Density-matrix bounds for CaCCH as the Ca–C1 bond stretches, (7e, 7o)

The model geometry is linear, with these bond lengths in Å: Ca–C1 2.30; C1–C2 1.23; C2–H 1.08. From there Ca–C1 is set to r = 2, 2.3, 2.8, 3.3, 3.9, 4.6 and 5.7 Å, the pieces moving rigidly. At each point H is the Coulomb Hamiltonian of 7 electrons in the 7 natural orbitals of a ²A₁ CASSCF/def2-SVP solution, with 13 inner orbitals (9 a₁, 2 b₁, 2 b₂) kept full. This finite model is defined by its integrals in double precision, and its lower bounds say nothing about the continuum.

Orbitals at 2.3 Å (C2v labels; main atomic weights):
1 (a₁): σ(C1–C2); C1 2p 42%, C2 2p 27%, C2 2s 22%
2 (b₁), 3 (b₂): π(C1–C2); C2 2p 51%, C1 2p 48%
4 (a₁): σ on Ca; Ca 4s 80%, Ca 4p 15%
5 (b₁), 6 (b₂): π*(C1–C2); C1 2p 51%, C2 2p 49%
7 (a₁): σ*(C1–C2); C2 2s 39%, C1 2p 24%, C1 2s 23%

E(r) is H's lowest doublet eigenvalue, in millihartree (mEh) from −752.863 hartree. The correlation energy will mean its depth below Φ, the high-spin determinant of these orbitals with most weight in that state. How do the lower bounds hold up along this path, and what do they prove about its shape?

Energy bounds are rounded outwards (lower ones down, upper ones up). The gaps and percentages that follow come from the printed numbers.

⟨H⟩ is linear in the one- and two-electron density matrices (the moments), so its minimum under conditions that every state obeys is a lower bound, here certified in interval arithmetic. The minimizing moments are called the optimum. With annihilators a, occupations n = a†a and their total N, ⟨B†B⟩ ≥ 0 for any linear combination B of monomials aa (D), a†a† (Q) or a†a (G). For aaa (T1) or a†aa (T2), the three-electron terms cancel in ⟨B†B + BB†⟩ ≥ 0. With S_z = S = 1/2, the sum rules are ⟨X(N↑ − 4)⟩ = ⟨X(N↓ − 3)⟩ = ⟨XS₊⟩ = 0 for X = 1 or a†a.

Full CI gives the trial state Ψ (²A₁), which is numerically exact, so the gaps below are the lower bounds' own slack.
r | natural occupations | weight of Φ | correlation energy | E ≤
2 Å | 1.98 1.94 1.94 1.00 0.06 0.06 0.02 | 0.93 | 100 | −64.969
2.3 Å | 1.98 1.94 1.94 1.00 0.06 0.06 0.02 | 0.93 | 99.3 | −99.537
2.8 Å | 1.98 1.94 1.94 1.00 0.06 0.06 0.02 | 0.94 | 99.3 | −82.400
3.3 Å | 1.98 1.94 1.94 1.00 0.06 0.06 0.02 | 0.94 | 99.1 | −45.440
3.9 Å | 1.98 1.94 1.94 1.00 0.06 0.06 0.02 | 0.94 | 98.4 | −4.985
4.6 Å | 1.98 1.94 1.94 1.00 0.06 0.06 0.02 | 0.94 | 97.4 | 30.905
5.7 Å | 1.98 1.94 1.94 1.00 0.05 0.05 0.02 | 0.94 | 95.8 | 66.807

Lower bounds, with each gap as a share of the correlation energy:
r | DQ | DQG | DQG+T1 | DQG+T1+T2
2 Å | −507 (442%) | −69.10 (4.1%) | −67.73 (2.8%) | −65.613 (0.64%)
2.3 Å | −535 (439%) | −103.71 (4.2%) | −102.28 (2.8%) | −100.166 (0.63%)
2.8 Å | −513 (434%) | −86.67 (4.3%) | −85.16 (2.8%) | −83.024 (0.63%)
3.3 Å | −474 (432%) | −49.74 (4.3%) | −48.20 (2.8%) | −46.061 (0.63%)
3.9 Å | −431 (433%) | −9.29 (4.4%) | −7.73 (2.8%) | −5.594 (0.62%)
4.6 Å | −394 (436%) | 26.51 (4.5%) | 28.16 (2.8%) | 30.313 (0.61%)
5.7 Å | −358 (443%) | 61.88 (5.1%) | 63.97 (3.0%) | 66.239 (0.59%)
mean seconds | 0.09 | 0.2 | 0.4 | 2.3

Next is the DQG optimum, uncertified. An eigenvalue is the least value of a condition's mean square over B with coefficients of norm 1 (– if above −10⁻⁵).
r | DQG gap | largest difference from Ψ's occupations | T1 eigenvalue | T2 eigenvalue | gap closed by T1
2 Å | 4.131 | 0.0066 | −0.0028 | −0.0037 | 33%
2.3 Å | 4.173 | 0.0064 | −0.0029 | −0.0038 | 34%
2.8 Å | 4.27 | 0.0062 | −0.0030 | −0.0038 | 35%
3.3 Å | 4.30 | 0.0062 | −0.0029 | −0.0038 | 36%
3.9 Å | 4.305 | 0.0070 | −0.0028 | −0.0044 | 36%
4.6 Å | 4.395 | 0.0093 | −0.0079 | −0.010 | 38%
5.7 Å | 4.927 | 0.019 | −0.0096 | −0.012 | 42%

At 2.3 Å, Ψ has the leading weights |2221000⟩ 0.934, |2111110⟩ 0.019, |2021200⟩ 0.015 (digits are occupations of that point's natural orbitals, in order). The DQG optimum violates T1, for example on orbitals 2 [π(C1–C2)] and 5 [π*(C1–C2)]. For B = a₅↓a₅↑a₂↓ (braces are anticommutators), {B†, B} = n₂↓n₅↑n₅↓ + (1−n₂↓)(1−n₅↑)(1−n₅↓) = 1 − n₂↓ − n₅↑ − n₅↓ + n₂↓n₅↑ + n₂↓n₅↓ + n₅↑n₅↓ has the mean 0.0008 in Ψ, but −0.0008 in that optimum. Alone, this inequality gains next to nothing.

That optimum also violates T2, for example on orbitals 2, 3 [π(C1–C2)] and 5, 6 [π*(C1–C2)]. Take B₁ = a†₅↓a₆↓a₆↑ and B₂ = a†₂↓a₆↑a₃↓.
rounded mean of | Ψ | DQG
{B₁†, B₁} = (1−n₅↓)n₆↑n₆↓ + n₅↓(1−n₆↑)(1−n₆↓) = n₅↓ − n₅↓n₆↑ − n₅↓n₆↓ + n₆↑n₆↓ | 0.0344 | 0.0362
{B₂†, B₂} = (1−n₂↓)n₃↓n₆↑ + n₂↓(1−n₃↓)(1−n₆↑) | 0.0155 | 0.0154
{B₁†, B₂} = −[n₆↑ + (1−n₆↑)]a†₂↓a†₆↓a₅↓a₃↓ = −a†₂↓a†₆↓a₅↓a₃↓ | −0.0220 | −0.0245
In the last column the cross term's size exceeds the Cauchy–Schwarz limit √(0.0362×0.0154) = 0.0236. For B = 2B₁ + 3B₂, ⟨B†B + BB†⟩ = 4×0.0362 + 9×0.0154 − 12×0.0245 = −0.0106, against 0.0131 in Ψ. Alone, this 2×2 block gains next to nothing.

At 5.7 Å, where the DQG gap is largest in mEh, Ψ has the leading weights |2221000⟩ 0.939, |2111110⟩ 0.017, |2021200⟩ 0.014. The DQG optimum violates T2, for example on orbitals 1 [σ(C1–C2)], 4 [Ca 4sσ] and 7 [σ*(C1–C2)]. For B = a†₄↓a₇↓a₁↓, {B†, B} = n₁↓(1−n₄↓)n₇↓ + (1−n₁↓)n₄↓(1−n₇↓) = n₄↓ − n₁↓n₄↓ + n₁↓n₇↓ − n₄↓n₇↓ has the mean 0.001 in Ψ, but −0.003 in that optimum. Alone, this inequality gives E ≥ 62.09, closing 4.3% of the gap.

That optimum also violates T1, for example on orbitals 2 [π(C1–C2)], 4 [Ca 4sσ] and 5 [π*(C1–C2)]. Take B₁ = a₅↓a₅↑a₄↓ and B₂ = a₄↓a₂↓a₂↑.
rounded mean of | Ψ | DQG
{B₁†, B₁} = n₄↓n₅↑n₅↓ + (1−n₄↓)(1−n₅↑)(1−n₅↓) = 1 − n₄↓ − n₅↑ − n₅↓ + n₄↓n₅↑ + n₄↓n₅↓ + n₅↑n₅↓ | 0.961 | 0.954
{B₂†, B₂} = n₂↑n₂↓n₄↓ + (1−n₂↑)(1−n₂↓)(1−n₄↓) | 0.016 | 0.011
{B₁†, B₂} = [n₄↓ + (1−n₄↓)]a†₅↑a†₅↓a₂↓a₂↑ = a†₅↑a†₅↓a₂↓a₂↑ | −0.120 | −0.126
In the last column the cross term's size exceeds the Cauchy–Schwarz limit √(0.954×0.011) = 0.102. For B = B₁ + 6B₂, ⟨B†B + BB†⟩ = 0.954 + 36×0.011 − 12×0.126 = −0.162, against 0.097 in Ψ. Alone, this 2×2 block gives E ≥ 61.91, closing 0.6% of the gap.

One point's lower bound and another's upper bound enclose E(5.7 Å) − E(2.3 Å), which the trial energies put at 166.344.
conditions | at least | at most | width over that
DQG | 61.88 − (−99.537) = 161.417 | 66.807 − (−103.71) = 170.517 | 5.5%
DQG+T1 | 63.97 − (−99.537) = 163.507 | 66.807 − (−102.28) = 169.087 | 3.4%
DQG+T1+T2 | 66.239 − (−99.537) = 165.776 | 66.807 − (−100.166) = 166.973 | 0.72%
DQG proves that 2.3 Å is the lowest of these points in this orbital space, whereas DQ cannot rule out 2 Å, 2.8 Å, 3.3 Å, 3.9 Å, 4.6 Å or 5.7 Å.